Two-electron density-matrix bounds for sextet MnCH₃⁺, (7e, 7o)

The model geometry, chosen for the sextet, is C3v, with these bond lengths in Å: Mn–C 1.97; each C–H 1.11. Angle: H1–C–H2 111°. H is the Coulomb Hamiltonian of 7 electrons in the 7 natural orbitals of a ⁶A′ CASSCF/def2-SVP solution, with 13 inner orbitals (10 a′, 3 a″) kept full. This finite model is defined by its integrals in double precision, and its lower bounds say nothing about the continuum.

Orbitals (Cs labels; main atomic weights):
1 (a′): σ(Mn–C); C 2p 61%, Mn 4s 21%
2 (a′), 3 (a′), 4 (a″), 5 (a″): Mn 3d
6 (a′): on Mn; Mn 3d 84%, Mn 4s 12%
7 (a′): σ*(Mn–C); Mn 4s 60%, C 2p 24%

The determinant Φ with occupations |2111110⟩ and unpaired spins up lies at −1189.0050 hartree. E is H's lowest sextet eigenvalue, in millihartree (mEh) from there, and −E will be called the correlation energy. How closely does each positivity condition bound E, and what does it forbid?

Energy bounds are rounded outwards (lower ones down, upper ones up). The gaps and percentages that follow come from the printed numbers, and are rounded up where marked ≤.

⟨H⟩ is linear in the one- and two-electron density matrices (the moments), so its minimum under conditions that every state obeys is a lower bound, here certified in interval arithmetic. The minimizing moments are called the optimum. With annihilators a, occupations n = a†a and their total N, ⟨B†B⟩ ≥ 0 for any linear combination B of monomials aa (D), a†a† (Q) or a†a (G). With S_z = S = 5/2, the sum rules are ⟨X(N↑ − 6)⟩ = ⟨X(N↓ − 1)⟩ = ⟨XS₊⟩ = 0 for X = 1 or a†a. They fix 15 ↑↑, 6 ↑↓ and 0 ↓↓ electron pairs, and 0, 6 and 15 hole pairs. The 923 distinct moments fill blocks of these sizes.
operators | A′ | A″
D, Q, ΔS_z = 0 | 29 | 20
D, Q, ΔS_z = ±1 | 11 | 10
G, ΔS_z = 0 | 58 | 40
G, ΔS_z = ±1 | 29 | 20

H couples Φ by V = 57 mEh to a function with occupations |1111111⟩ that lies Δ = 303 above it, so those two alone reach about Δ/2 − √(V² + Δ²/4) = −10. Full CI (28 ⁶A′ functions) gives a state Ψ with the leading weights |2111110⟩ 0.9256, |1111111⟩ 0.0439, |0111112⟩ 0.0301, |1111102⟩ 0.0003 and occupations 1.895, 1.000, 1.000, 1.000, 1.000, 1.000, 0.105. Ψ proves E ≤ −32.5821 and is numerically exact, so a lower bound's gap to that is its own slack.

In the ladder, Pauli caps each spin orbital at one electron. An eigenvalue is the least value of a condition's mean square over B with coefficients of norm 1, and the last column has those below −10⁻⁵ of the next two conditions, at each optimum.
conditions | E ≥ | gap | gap over −E | seconds | eigenvalues
D | −1863 | 1830.4179 | 5618% | 0.7 | Q −2.5, G −8.9
D+Pauli | −866 | 833.4179 | 2558% | 0.6 | Q −1.0, G −3.7
DQ | −127.4 | 94.8179 | 291% | 0.6 | G −0.49
DG | −32.5822 | 0.0001 | ≤ 0.00031% | 0.9 | –
DQG | −32.5822 | 0.0001 | ≤ 0.00031% | 0.9 | –

D alone lets orbital 1 [σ(Mn–C)] hold 2.95 electrons, and Pauli closes 54% of the D gap.

The D+Pauli optimum violates Q, for example on orbitals 2, 4 [Mn 3d]. For B = a†₂↑a†₄↑, B†B = (1−n₂↑)(1−n₄↑) = 1 − n₂↑ − n₄↑ + n₂↑n₄↑ has the rounded mean 0.000 in Ψ, but −0.775 in that optimum. In all, Q closes 89% of the D+Pauli gap. Imposing this inequality alone gains next to nothing. All of Q on these 2 orbitals gains next to nothing.

The DQ optimum violates G, for example on orbitals 3 [Mn 3d] and 7 [σ*(Mn–C)]. For B = a†₇↑a₃↓, B†B = n₃↓(1−n₇↑) = n₃↓ − n₃↓n₇↑ has the rounded mean 0.000 in Ψ, but −0.083 in that optimum. In all, G closes 99.9999% of the DQ gap. Imposing this inequality alone gains next to nothing. All of G on these 2 orbitals gains next to nothing.

The optima's moments, here and above, are uncertified. In this selection, n with no arrow counts both spins, and S is an orbital's spin.
rounded mean of | Ψ | DQG | DQ
n₁ | 1.895 | 1.895 | 1.085
n₂, n₃, n₄, n₅ | 1.000 | 1.000 | 1.000
n₆ | 1.000 | 1.000 | 1.044
n₇ | 0.105 | 0.105 | 0.871
a†₇↑a†₇↓a₁↓a₁↑ | −0.167 | −0.167 | −0.009
S₂·S₃ | 0.250 | 0.250 | 0.230
S₂·S₆ | 0.248 | 0.248 | 0.146

So −32.5822 ≤ E ≤ −32.5821.